Casimir bounds for Mn₁₁ as a polyhedron of 10 triangles and 4 quadrilaterals

Sites 1…5, 9, 10, 11 are Mn⁴⁺ (s = 3/2); sites 6, 7, 8 are Mn³⁺ (s = 2). H = Σ J Sᵢ·Sⱼ over 23 bonds (model values, cm⁻¹):
J = 60 on 3–6, 4–8, 6–11, 8–10
J = 40 on 1–2, 1–4, 1–10, 2–3, 2–11, 3–4, 3–5, 4–5, 9–10, 9–11, 10–11
J = 20 on 5–6, 5–7, 5–8, 6–9, 7–9, 8–9
J = 10 on 6–7, 7–8
Bound E₀, the lowest of its 8,192,000 energies, by splitting H into solvable pieces.

Bounds are rounded outwards (lower ones down, upper ones up). Gaps, the slack and its shares come from the printed numbers.

If H is a sum of pieces, E₀ is at least the sum of their lowest eigenvalues. S(A) sums the spins on the sites A, so S(A)² = Σ s(s+1) + 2Σ Sᵢ·Sⱼ. Two such spins of sizes a and b, coupled to c (written a ⊗ b → c), have S(A)·S(B) = [c(c+1) − a(a+1) − b(b+1)]/2. Images are under the 4 symmetries generated by (1 2)(3 4)(6 8)(10 11) and (1 2)(3 10)(4 11)(5 9)(6 8).

Minimizing each bond, E₀ ≥ −11×40×(3/2)×(3/2 + 1) − 4×60×(3/2)×(2 + 1) − 6×20×(3/2)×(2 + 1) − 2×10×2×(2 + 1) = −3390. That would need S₅·S(3,4,6,7,8) = −2×3.75 − 3×4.5 = −21, below its minimum −15.

A star is a site with some of its neighbours. A linear program shares the couplings among stars:
  20 S₃·S(2,4,5,6) ≥ −20×(3/2)×(13/2 + 1) = −225; likewise S₄·S(1,3,5,8), S₁₀·S(1,8,9,11) and S₁₁·S(2,6,9,10)
  5 S₆·S(3,5,7,11) ≥ −5×2×(13/2 + 1) = −75; likewise S₆·S(3,7,9,11), S₈·S(4,5,7,10) and S₈·S(4,7,9,10)
  20 S₁·S(2,4,10) ≥ −20×(3/2)×(9/2 + 1) = −165; likewise S₂·S(1,3,11)
  20 S₅·S(3,4,7) ≥ −20×(3/2)×(5 + 1) = −180; likewise S₉·S(7,10,11)
  15 S₆·S(3,5,11) ≥ −15×2×(9/2 + 1) = −165; likewise S₆·S(3,9,11), S₈·S(4,5,10) and S₈·S(4,9,10)
Pairs in several pieces get their full J: 2×20 = 40 on 1–2, 1–4, 3–4, 3–5; 20 + 2×15 + 2×5 = 60 on 3–6; 15 + 5 = 20 on 5–6; 2×5 = 10 on 6–7 (and pairs equivalent by symmetry). So E₀ ≥ −4×225 − 4×75 − 2×165 − 2×180 − 4×165 = −2550. No weights do better: ⟨Sᵢ·Sⱼ⟩ = −3.25 on 1–2; −2.5 on 1–4, 1–10, 2–3, 2–11, 3–5, 4–5, 9–10, 9–11; −2.25 on 3–4, 10–11; −4 on 3–6, 4–8, 5–7, 6–7, 6–11, 7–8, 7–9, 8–10; −3 on 5–6, 5–8, 6–9, 8–9 obeys all such inequalities at this energy. But it makes S(5,6,7)² = 15.75 + 2×(−3 − 2×4) = −6.25, below its minimum 0.75.

Adding triangles:
  20 S₁·S(2,4,10) ≥ −20×(3/2)×(9/2 + 1) = −165; likewise S₂·S(1,3,11)
  7.5 S₃·S(2,4,6) ≥ −7.5×(3/2)×(5 + 1) = −67.5; likewise S₄·S(1,3,8), S₁₀·S(1,8,11) and S₁₁·S(2,6,10)
  12.5 S₃·S(2,6) ≥ −12.5×(3/2)×(7/2 + 1) = −84.375; likewise S₄·S(1,8), S₁₀·S(1,8) and S₁₁·S(2,6)
  12.5 S(3,4,5)² ≥ 12.5×(1/2)×(3/2) = 9.375; likewise S(9,10,11)²
  7.5 S(3,5,6)² ≥ 0; likewise S(4,5,8)², S(6,9,11)² and S(8,9,10)²
  2.5 S(5,6,7)² ≥ 2.5×(1/2)×(3/2) = 1.875; likewise S(5,7,8)², S(6,7,9)² and S(7,8,9)²
  25 S₆·S(3,11) ≥ −25×2×(3 + 1) = −200; likewise S₈·S(4,10)
  10 S₇·S(5,9) ≥ −10×2×(3 + 1) = −80
Pairs in several pieces get their full J: 2×20 = 40 on 1–2; 20 + 12.5 + 7.5 = 40 on 1–4; 25 + 2×7.5 = 40 on 3–4; 25 + 15 = 40 on 3–5; 25 + 15 + 12.5 + 7.5 = 60 on 3–6; 15 + 5 = 20 on 5–6; 10 + 2×5 = 20 on 5–7; 2×5 = 10 on 6–7 (and pairs equivalent by symmetry). Subtract the squares' s(s+1) terms, 145×3.75 + 50×6 = 843.75. So E₀ ≥ −2×165 − 4×67.5 − 4×84.375 + 2×9.375 + 4×1.875 − 2×200 − 80 − 843.75 = −2235. Bicliques such as S(5,9)·S(6,7,8) gain nothing.

Any state's mean energy bounds E₀ from above. A collinear state with 2, 4, 6, 7, 10 down frustrates 3–5, 5–8, 6–7, 8–9, 9–11 and gives −4×180 − 9×90 − 4×60 − 40 + 40 + 2×60 + 2×90 = −1470. In a coupled state Sᵢ acts as gᵢS(A) (projection theorem), with g = 1 at first. Joining A to B adds the energy K times the product S(A)·S(B), where K = Σ J gᵢgⱼ over the bonds between them:
  Align S(1,3,8,11) to 13/2: g = 3/13 for s = 3/2 and 4/13 for s = 2.
  Align S(4,6,10) to 5: g = 3/10 for s = 3/2 and 2/5 for s = 2.
  Align S(5,9) to 3: g = 1/2.
  S(5,9) with S₇, 3 ⊗ 2 → 1: product (2 − 12 − 6)/2 = −8, K = 2×20×(1/2) = 20, energy −160; g scales by (12 − 8)/2 = 2 and −1.
  S(4,6,10) with S(5,7,9), 5 ⊗ 1 → 5: product (30 − 30 − 2)/2 = −1, K = 2×40×(3/10) + 2×20×(2/5) + 10×(−1)×(2/5) = 36, energy −36; g scales by (30 − 1)/30 = 29/30 and 1/30.
  S₂ with S(4,5,6,7,9,10), 3/2 ⊗ 5 → 13/2: product (48.75 − 3.75 − 30)/2 = 7.5, K = 0, energy 0; g scales by (3.75 + 7.5)/48.75 = 3/13 and 10/13.
  S(1,3,8,11) with S(2,4,5,6,7,9,10), 13/2 ⊗ 13/2 → 0: product (0 − 48.75 − 48.75)/2 = −48.75, K = 5376/169, energy −20160/13.
So E₀ ≤ −160 − 36 − 20160/13 = −22708/13, with S = 0.

method | certified E₀ | relative gap to −1831.2
23 bonds | ≥ −3390.0 | 85%
+ 167 stars | ≥ −2550.0 | 39%
+ 10 triangles | ≥ −2235.0 | 22%
+ 19 bicliques | ≥ −2235.0 | 22%
+ mixtures of S(A)², S(B)², S(A)·S(B) on pairs, ≤ 6 connected sites, stars or bicliques (0.2 s) | ≥ −1958.0 | 6.9%
SDP, ⟨O†O⟩ ≥ 0 for O linear in the spins (20 moments, <0.1 s) | ≥ −2446.0 | 34%
SDP, O quadratic (456 moments, 0.3 s) | ≥ −1848.7 | 0.96%
collinear | ≤ −1470.0 | 20%
coupled | ≤ −1746.7 | 4.6%
matrix-product state (80 multiplets kept, S = 0, 2 s) | ≤ −1831.2 | 0

Uncertified ⟨Sᵢ·Sⱼ⟩, averaged over images, in the matrix-product state (coupled state in brackets): −2.74 (−2.60) on 1–2, −2.55 (−2.55) on 1–4, −2.03 (−2.51) on 3–4, −0.66 (−0.29) on 3–5, −3.67 (−3.35) on 3–6, −0.08 (−0.39) on 5–6, −3.93 (−4.00) on 5–7, −0.08 (0.39) on 6–7. The last split's slack, −1831.2 + 2235 = 403.8, divides among its pieces by how far their means in that state (from unrounded correlations) exceed their minima:
piece | mean | minimum | share with images
7.5 S(3,5,6)² | 35 | 0 | 35%
12.5 S(3,4,5)² | 57 | 9.375 | 24%
2.5 S(5,6,7)² | 19 | 1.875 | 17%
25 S₆·S(3,11) | −184 | −200 | 8%
12.5 S₃·S(2,6) | −77.8 | −84.375 | 7%
7.5 S₃·S(2,4,6) | −61.9 | −67.5 | 6%
20 S₁·S(2,4,10) | −156.7 | −165 | 4%
10 S₇·S(5,9) | −78.6 | −80 | <0.5%
Rounding makes the shares total 101%.